# Decoupling the two spins with squares of Cholesky vectors: one C–C σ bond and one C–O σ bond of the molecule COCC=O with its O2–C3 bond stretched to 1.95 Å

The molecule C₃H₆O₂ (SMILES COCC=O, with its heavy atoms numbered from the left), with its O2–C3 bond stretched from 1.40 to 1.95 Å. Bond lengths in Å: C3–C4 1.51. We keep 4 electrons in 4 localized RHF/6-31G* orbitals, and freeze the other 36. Filled in the mean field: 1 = σ(C3–C4), 2 = σ(O2–C3). Empty: 3 = σ*(O2–C3), 4 = σ*(C3–C4). The exchange integrals (pq|pq) listed below are rounded up, to keep the repulsion positive.

H = Σ h_pq E_pq + ½ Σ (pq|rs) (E_pq E_rs − δ_qr E_ps), where E_pq = a†_p↑ a_q↑ + a†_p↓ a_q↓. It is defined by these rounded integrals, in millihartree, with h_pq = h_qp and (pq|rs) = (qp|rs) = (rs|pq). Any others are zero.
h11 = −2193, h22 = −1803, h33 = −1508, h44 = −1166, h12 = −56, h13 = 33, h14 = −105, h23 = 108, h24 = −36, h34 = 63
(11|11) = 729, (11|22) = 325, (11|33) = 414, (11|44) = 643, (22|22) = 604, (22|33) = 537, (22|44) = 320, (33|33) = 567, (33|44) = 408, (44|44) = 621
(12|12) = 11, (13|13) = 23, (14|14) = 151, (23|23) = 179, (24|24) = 11, (34|34) = 25
(11|12) = −4, (11|13) = 8, (11|14) = −5, (11|23) = −106, (11|24) = 28, (22|12) = 17, (22|13) = −23, (22|14) = 58, (22|23) = 90, (22|24) = −7, (22|34) = −22, (33|12) = 14, (33|13) = −14, (33|14) = 92, (33|23) = −6, (33|24) = −1, (33|34) = −9, (44|12) = −4, (44|13) = 5, (44|14) = −14, (44|23) = −104, (44|24) = 23, (44|34) = 4
(12|13) = −14, (12|14) = 13, (12|23) = −6, (12|24) = 6, (12|34) = −13, (13|14) = −5, (13|24) = −10, (13|34) = 21, (14|23) = −38, (14|24) = −5, (14|34) = 2, (23|24) = −14, (23|34) = −11, (24|34) = −12

Proved bounds are rounded outwards, and the gaps between them come from the printed numbers. Means, estimates and other approximate numbers below are rounded one at a time, so a list of them can miss its exact total in the last digit, and one that shows as zero may just be small. The bounds and gains that are used to compare choices come from unrounded coefficients, so a proof with rounded ones can differ from them. Choices that are combined are tuned again together, so their gains do not simply add.

The aim is to bound the lowest energy E of 4 electrons from below. Every level has a state with two electrons of each spin. One spin then has 6 states, against 36 for both together. So the plan is to pay for the repulsion between opposite spins with squares, and to solve what is left for each spin exactly.

## A trial state

H is small enough to diagonalize numerically, so we use the ground state and its energy to choose a short trial state, allowing up to seven configurations and 26 determinants in all. For an upper bound, mix these configurations, where |2↑↓0⟩ means a†_1↑ a†_1↓ a†_2↑ a†_3↓ acting on the vacuum, and so on:
φ1 = |2200⟩
φ2 = |2020⟩
φ3 = |0202⟩
φ4 = |↑↑↓↓⟩ − 2|↑↓↑↓⟩ + |↑↓↓↑⟩ + |↓↑↑↓⟩ − 2|↓↑↓↑⟩ + |↓↓↑↑⟩
φ5 = |2↑↓0⟩ − |2↓↑0⟩
φ6 = |20↑↓⟩ − |20↓↑⟩
φ7 = |0022⟩
The determinant |2200⟩ has the energy −2·2193 − 2·1803 + 729 + 604 + 4·325 − 2·11 = −5381. By the Slater–Condon rules, the lower triangle of ⟨φi|H + 5381|φj⟩ is
φ1: 0
φ2: 179, 885
φ3: 151, 0, 1926
φ4: −228, −150, −150, 18084
φ5: 0, −192, 0, 204, 1146
φ6: −28, 118, 0, 270, −10, 2846
φ7: 0, 151, 179, −228, 0, 10, 2803
Take ψ = 100 φ1 − 20 φ2 − 8 φ3 + φ4 − 3 φ5 + 2 φ6 + 2 φ7. Then ⟨ψ|H + 5381|ψ⟩ = −528886 and ⟨ψ|ψ⟩ = 10506, so E ≤ −5381 − 528886/10506 ≤ −5431.3.

## The repulsion between the spins

For one spin, let δn1 be the occupation of orbital 1 less its value in φ1, let T12 = a†_1 a_2 + a†_2 a_1, and so on, and let X_pq be δn_p for p = q and T_pq for p < q. Then
H = −1983 + H↑ + H↓ + C, with C = Σ (pq|rs) X_pq↑ X_rs↓.
Here H↑ has all the terms that act only on up electrons, along with the mean field of the down electrons in φ1, and likewise H↓. Eliminate δn4, since the δn add up to zero, and factorize C by Cholesky's method, each time taking the largest remaining diagonal element among the T that excite φ1. With the vectors rounded, and their weights lowered to keep the rest positive,
C = 177 L1↑ L1↓ + 141 L2↑ L2↓ + 22 L3↑ L3↓ + 4 L4↑ L4↓ + C′
L1 = T23 − 0.01 δn1 + 1.08 δn2 + 0.55 δn3 − 0.03 T12 − 0.21 T14 − 0.08 T24 − 0.06 T34
L2 = T14 + 0.06 δn1 + 0.78 δn2 + 0.88 δn3 + 0.08 T12 − 0.03 T13 − 0.01 T23 − 0.06 T24
L3 = T13 + 0.14 δn1 − 1.08 δn2 − 0.67 δn3 − 0.6 T12 − 0.03 T14 − 0.45 T24 + 0.92 T34
L4 = T24 + 1.38 δn1 − 3.83 δn2 − 3.14 δn3 + 0.06 T12 − 0.07 T13 + 0.04 T14 + 0.02 T23 − 0.76 T34
Exact elimination shows that the matrix of C′ is positive too, so C′ is a sum of more such terms.

## The plain squares

The square (L↑ + L↓)² shows that L↑ L↓ ≥ −½ L↑² − ½ L↓². Using this for every term cancels the repulsion within each spin too, and leaves each spin the one-electron operator
F = −1881 − 542 δn1 − 347.5 δn2 − 3 δn3 + 356 δn4 − 34 T12 + 8 T13 − 3 T14 + 47 T23 − 3 T24 + 31 T34
Its lowest eigenvalue, rounded down and checked in exact arithmetic, gives Onsager's bound, E ≥ −1983 − 2·1887.4 = −5757.8, which is about 326.5 below the upper bound. In φ1, each T_ia from a filled to an empty orbital has ⟨T_ia²⟩ = 1, so these squares have the mean Σ (ia|ia) = 23 + 151 + 179 + 11 = 364.

## Squares that nearly vanish

Let A be the anti-Hermitian partner of L, with a†_i a_a − a†_a a_i in place of each such T_ia, and no other terms. Then L + A annihilates φ1. For any w > 0 and any y,
w |L↑ + y A↑ + L↓/4w|² = ½ L↑ L↓ + w |L↑ + y A↑|² + L↓²/16w,
where |B|² = B†B, and the same square with the spins exchanged pays for the other half. The plain square has w = ¼ and y = 0. With y near 1, a larger w lowers φ1 less, but lowers the state that L excites more. Suppose that L has the weight K, and that the state excited by its first T lies Δ above φ1 in F. If nothing else mattered, the best values would be w = √(Δ² + K²)/4K and y = Δ/√(Δ² + K²), and would raise the bound by K + Δ − √(Δ² + K²).

That estimate takes each vector alone, and ignores all other states and terms. The last column is what each really adds to those above it, with every w and y tuned (computed, not proved).

| vector | K | Δ | estimated w | estimated gain | computed gain |
| --- | --- | --- | --- | --- | --- |
| L1 | 177 | 344.5 | 0.5 | 134.2 | 133.2 |
| L2 | 141 | 898 | 1.6 | 130.0 | 123.7 |
| L3 | 22 | 539 | 6.1 | 21.6 | 17.6 |
| L4 | 4 | 703.5 | 44.0 | 4.0 | 5.1 |

Treat L1, L2, L3 and L4, and keep the plain squares for the rest. Each spin is then left with the matrix F − Σ K (w |L + y A|² + L²/16w − ½ L²). Rounding can spoil the best w and y, so for a proof we tune them three times, with different safety margins, and keep the best rounded set.
Tuning gives (w, y) = (0.41, 0.89) for L1, (w, y) = (1.43, 0.98) for L2, (w, y) = (0.72, 0.99) for L3 and (w, y) = (0.79, 1.34) for L4. With one spin's occupations written in a row, the diagonal elements of its matrix are then about
1100: −1740, 1010: −1684, 0110: −1533, 1001: −1335, 0101: −1671, 0011: −1660
Its lowest eigenvector has a weight of about 0.87 on the mean field, and its lowest eigenvalue is at least −1747.6. So E ≥ −1983 − 2·1747.6 = −5478.2.

The lower bound is at most 46.9 below the upper bound. Evaluating each nonnegative part in ψ shows where that slack lies.

| part | slack |
| --- | --- |
| the squares for L1 | 11.8 |
| the squares for L2 | 1.5 |
| the squares for L3 | 5.6 |
| the squares for L4 | 2.1 |
| the plain squares for the rest of C | 9.1 |
| each spin's matrix, above its lowest eigenvalue | 16.9 |
| rounding of the total and of the rows above | −0.1 |

## Recentring

Each spin can now move away from the mean field without paying for the repulsion between the two spins' displacements. To make it pay, measure each X from a new centre x. Then
C = Σ (pq|rs) [(X↑ − x)_pq (X↓ − x)_rs + x_pq (X↑ + X↓ − x)_rs].
Treat the first term as before, with the same A, and give each spin its own linear term and half of the constant. The best centres are the means of the X in the lowest state, or mixture of states, that results.

In the present eigenvector, the largest means are about 0.12 for δn3, 0.13 for T14 and −0.63 for T23. A numerical search leads to the centres −0.01 for δn1, −0.06 for δn2, 0.07 for δn3, 0.03 for T12, 0.01 for T13, −0.02 for T14, −0.02 for T23, 0.01 for T24 and −0.01 for T34.
Tuning gives (w, y) = (0.49, 0.86) for L1, (w, y) = (1.31, 0.98) for L2, (w, y) = (0.84, 1.06) for L3 and (w, y) = (0.68, 1.12) for L4. With one spin's occupations written in a row, the diagonal elements of its matrix are then about
1100: −1737, 1010: −1713, 0110: −1544, 1001: −1312, 0101: −1604, 0011: −1634
Its lowest eigenvector has a weight of about 0.99 on the mean field, and its lowest eigenvalue is at least −1738.1. So E ≥ −1983 − 2·1738.1 = −5459.2.

The lower bound is at most 27.9 below the upper bound. Evaluating each nonnegative part in ψ shows where that slack lies.

| part | slack |
| --- | --- |
| the squares for L1 | 6.3 |
| the squares for L2 | 1.7 |
| the squares for L3 | 5.3 |
| the squares for L4 | 1.5 |
| the plain squares for the rest of C | 8.9 |
| each spin's matrix, above its lowest eigenvalue | 4.1 |
| rounding of the total and of the rows above | 0.1 |

## Result

So −5459.2 ≤ E ≤ −5431.3 is proved for this Hamiltonian. The window is 27.9 millihartree wide, against the 50.3 by which the upper bound lies below the mean-field determinant. Diagonalizing in floating point gives E ≈ −5432.0, which isn't part of the proof.

# The same method for two C–N σ bonds and one lone pair of trimethylamine with its N–C4 bond stretched to 1.95 Å

Trimethylamine (C₃H₉N, SMILES CN(C)C, with its heavy atoms numbered from the left), with its N–C4 bond stretched from 1.45 to 1.95 Å. Bond lengths in Å: C1–N 1.45. We keep 6 electrons in 5 localized RHF/6-31G* orbitals, and freeze the other 28. Filled in the mean field: 1 = σ(C1–N), 2 = σ(N–C4), 3 = sp(N). Empty: 4 = σ*(C1–N), 5 = σ*(N–C4). The exchange integrals (pq|pq) listed below are rounded up, to keep the repulsion positive.

H = Σ h_pq E_pq + ½ Σ (pq|rs) (E_pq E_rs − δ_qr E_ps), where E_pq = a†_p↑ a_q↑ + a†_p↓ a_q↓. It is defined by these rounded integrals, in millihartree, with h_pq = h_qp and (pq|rs) = (qp|rs) = (rs|pq). Any others are zero.
h11 = −3417, h22 = −2780, h33 = −3118, h44 = −2299, h55 = −2327, h12 = −137, h13 = −182, h14 = 486, h15 = −15, h23 = −125, h24 = 14, h25 = −611, h34 = 35, h35 = −37, h45 = −17
(11|11) = 766, (11|22) = 426, (11|33) = 518, (11|44) = 675, (11|55) = 415, (22|22) = 562, (22|33) = 460, (22|44) = 400, (22|55) = 539, (33|33) = 739, (33|44) = 500, (33|55) = 458, (44|44) = 657, (44|55) = 395, (55|55) = 563
(12|12) = 25, (13|13) = 34, (14|14) = 167, (15|15) = 22, (23|23) = 31, (24|24) = 17, (25|25) = 172, (34|34) = 31, (35|35) = 31, (45|45) = 19
(11|12) = 9, (11|13) = 15, (11|14) = −59, (11|15) = −7, (11|23) = −13, (11|24) = −26, (11|25) = 145, (11|34) = −34, (11|35) = −14, (11|45) = 2, (22|12) = 32, (22|14) = −94, (22|15) = 26, (22|23) = 29, (22|25) = 47, (22|34) = 12, (22|35) = 28, (22|45) = −3, (33|12) = 2, (33|13) = 40, (33|14) = −137, (33|15) = −11, (33|23) = 19, (33|24) = 15, (33|25) = 162, (33|34) = −4, (33|35) = 9, (33|45) = 30, (44|12) = 3, (44|13) = 11, (44|14) = −28, (44|15) = −9, (44|23) = −5, (44|24) = −20, (44|25) = 137, (44|34) = −27, (44|35) = −7, (44|45) = 6, (55|12) = 21, (55|13) = 5, (55|14) = −101, (55|15) = 20, (55|23) = 22, (55|24) = 4, (55|25) = 20, (55|34) = 8, (55|35) = 23, (55|45) = 3
(12|13) = −6, (12|14) = −16, (12|15) = 21, (12|23) = 5, (12|24) = −13, (12|25) = 12, (12|34) = 3, (12|35) = 8, (12|45) = −16, (13|14) = −14, (13|15) = −6, (13|24) = 2, (13|25) = 6, (13|34) = −24, (13|35) = −3, (13|45) = 4, (14|15) = −6, (14|23) = −2, (14|24) = −9, (14|25) = −61, (14|34) = −6, (14|45) = −10, (15|23) = 8, (15|24) = −13, (15|25) = −1, (15|34) = 4, (15|35) = 10, (15|45) = −17, (23|24) = 2, (23|25) = 6, (23|34) = 7, (23|35) = 28, (23|45) = −2, (24|25) = −5, (24|34) = 4, (24|45) = 15, (25|34) = 1, (25|35) = 2, (25|45) = 9, (34|35) = 9, (34|45) = 1, (35|45) = −4

The aim is to bound the lowest energy E of 6 electrons from below. Every level has a state with three electrons of each spin. One spin then has 10 states, against 100 for both together.

## A trial state

H is small enough to diagonalize numerically, so we use the ground state and its energy to choose a short trial state, allowing up to seven configurations and 26 determinants in all. For an upper bound, mix these configurations, where |2↑↓02⟩ means a†_1↑ a†_1↓ a†_2↑ a†_3↓ a†_5↑ a†_5↓ acting on the vacuum, and so on:
φ1 = |22200⟩
φ2 = |20202⟩
φ3 = |02220⟩
φ4 = |↑↑2↓↓⟩ + |↑↓2↑↓⟩ − 2|↑↓2↓↑⟩ − 2|↓↑2↑↓⟩ + |↓↑2↓↑⟩ + |↓↓2↑↑⟩
φ5 = |00222⟩
φ6 = |22002⟩
φ7 = |2↑↓02⟩ − |2↓↑02⟩
The determinant |22200⟩ has the energy −2·3417 − 2·2780 − 2·3118 + 766 + 562 + 739 + 4·426 + 4·518 + 4·460 − 2·25 − 2·34 − 2·31 = −11127. By the Slater–Condon rules, the lower triangle of ⟨φi|H + 11127|φj⟩ is
φ1: 0
φ2: 172, 861
φ3: 167, 0, 1973
φ4: 366, 270, 270, 18654
φ5: 0, 167, 172, 366, 2848
φ6: 31, 31, 0, 0, 0, 1052
φ7: −4, −168, 0, −24, 0, −148, 1594
Take ψ = 200 φ1 − 38 φ2 − 16 φ3 − 3 φ4 + 4 φ5 − 5 φ6 − 4 φ7. Then ⟨ψ|H + 11127|ψ⟩ = −2204246 and ⟨ψ|ψ⟩ = 41881, so E ≤ −11127 − 2204246/41881 ≤ −11179.6.

## The repulsion between the spins

For one spin, let δn1 be the occupation of orbital 1 less its value in φ1, let T12 = a†_1 a_2 + a†_2 a_1, and so on, and let X_pq be δn_p for p = q and T_pq for p < q. Then
H = −4875 + H↑ + H↓ + C, with C = Σ (pq|rs) X_pq↑ X_rs↓.
Eliminate δn5, since the δn add up to zero, and factorize C by Cholesky's method, each time taking the largest remaining diagonal element among the T that excite φ1. With the vectors rounded, and their weights lowered to keep the rest positive,
C = 170 L1↑ L1↓ + 144 L2↑ L2↓ + 30 L3↑ L3↓ + 28 L4↑ L4↓ + 18 L5↑ L5↓ + 5 L6↑ L6↓ + C′
L1 = T25 + 0.73 δn1 + 0.16 δn2 + 0.83 δn3 + 0.68 δn4 + 0.07 T12 + 0.03 T13 − 0.35 T14 − 0.01 T15 + 0.03 T23 − 0.03 T24 + 0.01 T34 + 0.01 T35 + 0.05 T45
L2 = T14 + 0.58 δn1 + 0.11 δn2 + 0.09 δn3 + 0.78 δn4 − 0.08 T12 − 0.08 T13 − 0.05 T15 − 0.07 T24 − 0.01 T25 − 0.04 T34 − 0.05 T45
L3 = T35 − 1.23 δn1 + 0.15 δn2 − 0.5 δn3 − 1.01 δn4 + 0.25 T12 − 0.1 T13 + 0.02 T14 + 0.32 T15 + 0.9 T23 + 0.01 T25 + 0.29 T34 − 0.13 T45
L4 = T34 − 1.03 δn1 + 0.11 δn2 − 0.3 δn3 − 0.81 δn4 + 0.01 T12 − 0.84 T13 + 0.01 T14 + 0.03 T15 − 0.03 T23 + 0.13 T24 − 0.03 T25 + 0.01 T35 + 0.06 T45
L5 = T15 − 0.48 δn1 + 0.3 δn2 − 1.29 δn3 − 0.64 δn4 + 0.98 T12 − 0.26 T13 + 0.02 T14 − 0.03 T23 − 0.74 T24 + 0.03 T25 + 0.01 T34 + 0.02 T35 − 0.87 T45
L6 = T24 − 3.97 δn1 + 0.26 δn2 + 0.01 δn3 − 3.14 δn4 − 0.07 T12 + 0.16 T13 − 0.08 T14 − 0.06 T15 + 0.32 T23 + 0.09 T25 + 0.02 T34 + 0.05 T35 + 0.51 T45
Exact elimination shows that the matrix of C′ is positive too, so C′ is a sum of more such terms.

## The plain squares

The square (L↑ + L↓)² shows that L↑ L↓ ≥ −½ L↑² − ½ L↓². Using this for every term cancels the repulsion within each spin too, and leaves each spin the one-electron operator
F = −3346 − 504 δn1 − 287.5 δn2 − 117 δn3 + 405.5 δn4 + 93.5 δn5 − 66.5 T12 − 104 T13 − 23.5 T14 − 5 T15 − 79 T23 + 2 T24 + 31.5 T25 + 6.5 T34 − 7.5 T35 + 37.5 T45
Its lowest eigenvalue, rounded down and checked in exact arithmetic, gives Onsager's bound, E ≥ −4875 − 2·3350.5 = −11576, which is about 396.4 below the upper bound. In φ1, each T_ia from a filled to an empty orbital has ⟨T_ia²⟩ = 1, so these squares have the mean Σ (ia|ia) = 167 + 22 + 17 + 172 + 31 + 31 = 440.

## Squares that nearly vanish

The last column is what each really adds to those above it, with every w and y tuned (computed, not proved).

| vector | K | Δ | estimated w | estimated gain | computed gain |
| --- | --- | --- | --- | --- | --- |
| L1 | 170 | 381 | 0.6 | 133.8 | 119.0 |
| L2 | 144 | 909.5 | 1.6 | 132.7 | 120.8 |
| L3 | 30 | 210.5 | 1.8 | 27.9 | 33.5 |
| L4 | 28 | 522.5 | 4.7 | 27.3 | 22.9 |
| L5 | 18 | 597.5 | 8.3 | 17.7 | 21.4 |
| L6 | 5 | 693 | 34.7 | 5.0 | 2.2 |

Treat L1, L2, L3, L4 and L5, and keep the plain squares for the rest.
Tuning gives (w, y) = (0.39, 0.8) for L1, (w, y) = (1.02, 0.98) for L2, (w, y) = (0.38, 1.1) for L3, (w, y) = (0.67, 1.11) for L4 and (w, y) = (0.48, 1.2) for L5. With one spin's occupations written in a row, the lowest diagonal elements of its matrix are then about
11100: −3187, 11010: −2889, 01110: −2917, 11001: −3121, 10101: −3047, 01101: −2826, 01011: −2932, 00111: −2817
Its lowest eigenvector has a weight of about 0.69 on the mean field, and its lowest eigenvalue is at least −3191.7. So E ≥ −4875 − 2·3191.7 = −11258.4.

The lower bound is at most 78.8 below the upper bound.

| part | slack |
| --- | --- |
| the squares for L1 | 13.2 |
| the squares for L2 | 4.4 |
| the squares for L3 | 11.7 |
| the squares for L4 | 6.1 |
| the squares for L5 | 8.3 |
| the plain squares for the rest of C | 14.9 |
| each spin's matrix, above its lowest eigenvalue | 20.3 |
| rounding of the total and of the rows above | −0.1 |

## Recentring

Each spin can now move away from the mean field without paying for the repulsion between the two spins' displacements. To make it pay, measure each X from a new centre x.

In the present eigenvector, the largest means are about 0.29 for δn5, −0.48 for T25 and 0.74 for T35. With every vector treated, and the centres tuned to suit, going back to the plain square would lose about 3.6 for L6 (computed, not proved). So treat L6 too. For that choice, a numerical search leads to the centres −0.01 for δn1, −0.06 for δn2, −0.07 for δn3, 0.02 for δn4, 0.12 for δn5, −0.01 for T12, 0.03 for T13, −0.01 for T15, 0.12 for T23, 0.03 for T25, −0.07 for T35 and −0.05 for T45.
Tuning gives (w, y) = (0.47, 0.81) for L1, (w, y) = (1.06, 0.97) for L2, (w, y) = (0.46, 0.91) for L3, (w, y) = (0.8, 0.98) for L4, (w, y) = (0.65, 1.11) for L5 and (w, y) = (0.6, 0.98) for L6. With one spin's occupations written in a row, the lowest diagonal elements of its matrix are then about
11100: −3179, 11010: −2886, 01110: −2942, 11001: −3092, 10101: −3090, 01101: −2849, 01011: −2938, 00111: −2905
Its lowest eigenvector has a weight of about 0.96 on the mean field, and its lowest eigenvalue is at least −3179.5. So E ≥ −4875 − 2·3179.5 = −11234.

The lower bound is at most 54.4 below the upper bound.

| part | slack |
| --- | --- |
| the squares for L1 | 7.4 |
| the squares for L2 | 4.1 |
| the squares for L3 | 10.0 |
| the squares for L4 | 4.9 |
| the squares for L5 | 6.5 |
| the squares for L6 | 1.2 |
| the plain squares for the rest of C | 11.7 |
| each spin's matrix, above its lowest eigenvalue | 8.5 |
| rounding of the total and of the rows above | 0.1 |

## Result

So −11234.0 ≤ E ≤ −11179.6 is proved for this Hamiltonian. The window is 54.4 millihartree wide, against the 52.6 by which the upper bound lies below the mean-field determinant. Diagonalizing in floating point gives E ≈ −11181.9, which isn't part of the proof.